The spin of six strongly repelling electrons on a seven-site cluster with 11 bonds

The seven sites have one orbital each, and the 11 bonds are 1–2–3–4–5–6, 1–4, 1–7, 2–5, 3–5, 3–6 and 3–7. The Hamiltonian is H = −Σ tᵢⱼhᵢⱼ + U Σ nᵢ↑nᵢ↓, where hᵢⱼ = Σσ (c†ᵢσ cⱼσ + h.c.) hops along a bond. The hopping tᵢⱼ is −1.5 on 2–3 and 3–4, and −1 on the other bonds.

This finite Hubbard model holds six electrons, and E(S) is its lowest energy with total spin S. Which spin does the ground state have at large U, and from which U on can that be proved?

Each U that suffices for the proof is rounded up, as are bounds marked ≤, and any U up to which a trial state wins is rounded down. Ratios and percentages come from the printed numbers.

The one-electron levels are −3.10484, −1.21903, −0.58310, 0, 0.05668, 1.05255 and 3.79774. The fully polarized state fills the lowest six, for an energy of −3.7977 at any U. There is one hole, and the product of the matrix elements −t is positive around every loop, so Nagaoka's theorem puts that state among the lowest at U = ∞. Let T be the hopping, P project on states with no doubly occupied site, and Q = 1 − P. At U = ∞ only PTP is left.

S | multiplets in P | in Q | lowest of T | lowest of PTP
0 | 35 | 455 | −9.8139 | −3.4335
1 | 63 | 525 | −9.2308 | −3.6298
2 | 35 | 105 | −7.9551 | −3.7307
3 | 7 | 0 | −3.7977 | −3.7977

The septet wins at U = ∞, and since that state feels no repulsion, its energy E* ≈ −3.7977 is an upper bound at every U. For another spin, let γ be the height of PTP above E*, and κ the depth of T below E*, so that Q(H − E*)Q ≥ U − κ. With B = QTP, the Schur complement shows that this spin lies above E* once U > κ + ‖B(PTP − E*)⁻¹B†‖, and more crudely once U > κ + ‖B‖²/γ. For S = 2 the crude value is about 4.1574 + 21.96/0.0670. Keeping all of QHQ gives the exact U at which the spin passes E*. Each value is rounded up and verified (0.3 s in all), and covers every larger U.

S | κ | γ | ‖B‖² | U that suffices: crude | with the resolvent | with all of QHQ
0 | 6.0162 | 0.3642 | 31.21 | 91.8 | 39.1 | 31.5
1 | 5.4331 | 0.1679 | 28.72 | 177 | 46.8 | 39.9
2 | 4.1574 | 0.0670 | 21.96 | 332 | 66.1 | 60.7

So the ground state is a septet for every U ≥ 60.7. The crude test asks for 5.5 times that, and the resolvent for 1.09 times. Trial states show where full polarization fails. Moving the top electron to the lowest orbital with its spin reversed gains 4.1574, and costs U times the double occupancy Σ⟨nᵢ↑⟩⟨nᵢ↓⟩ = 0.5456×0.1443 + 2×0.8317×0.1954 + 0.6812×0.2885 + 0.6739×0.0349 + 0.7231×0.0544 + 0.7128×0.0872 ≈ 0.725. A Gutzwiller factor g on the doubly occupied amplitudes trades one for the other.

g | ⟨T⟩ − E* ≤ | double occupancy ≤ | beats E* for U <
1 | −4.1573 | 0.72522 | 5.73
0.7 | −3.9381 | 0.56394 | 6.98
0.5 | −3.3159 | 0.39752 | 8.34
0.3 | −1.9452 | 0.19194 | 10.13
0.2 | −0.9232 | 0.09549 | 9.66
0.1 | 0.2516 | 0.02572 | never

The best state with one reversed spin beats E* up to U = 60.6. The threshold for full polarization therefore lies between 60.6 and 60.7. The table's best Gutzwiller state gets to 17% of the latter. Uncertified values of E(S) − E*, for the spins that depend on U, are:

U | S = 0 | S = 1 | S = 2
2 | −3.536 | −3.455 | −2.849
5 | −1.950 | −1.845 | −1.530
10 | −0.852 | −0.829 | −0.644
20 | −0.216 | −0.256 | −0.207
50 | 0.137 | 0.035 | −0.017
100 | 0.251 | 0.102 | 0.028
200 | 0.308 | 0.135 | 0.048

Other electron numbers N < 7 go the same way. Near ties at U = ∞ are left undecided.

N | E* | other S | κ | γ | ‖B‖² | U with the resolvent | with all of QHQ
2 | −5.0599 (S = 0) | 1 | −0.7360 | 0.7360 | 0.00 | 0 | 0
3 | −5.7709 (S = 1/2) | 3/2 | −0.8639 | 0.8639 | 0.00 | 0 | 0
4 | −5.5895 (S = 1) | 0 | 3.0582 | 0.1213 | 26.59 | 92.3 | 86
4 | the same | 2 | −0.6825 | 0.6825 | 0.00 | 0 | 0
5 | −5.007 (S = 1/2 or 3/2, within 0.01) | – | – | – | – | – | –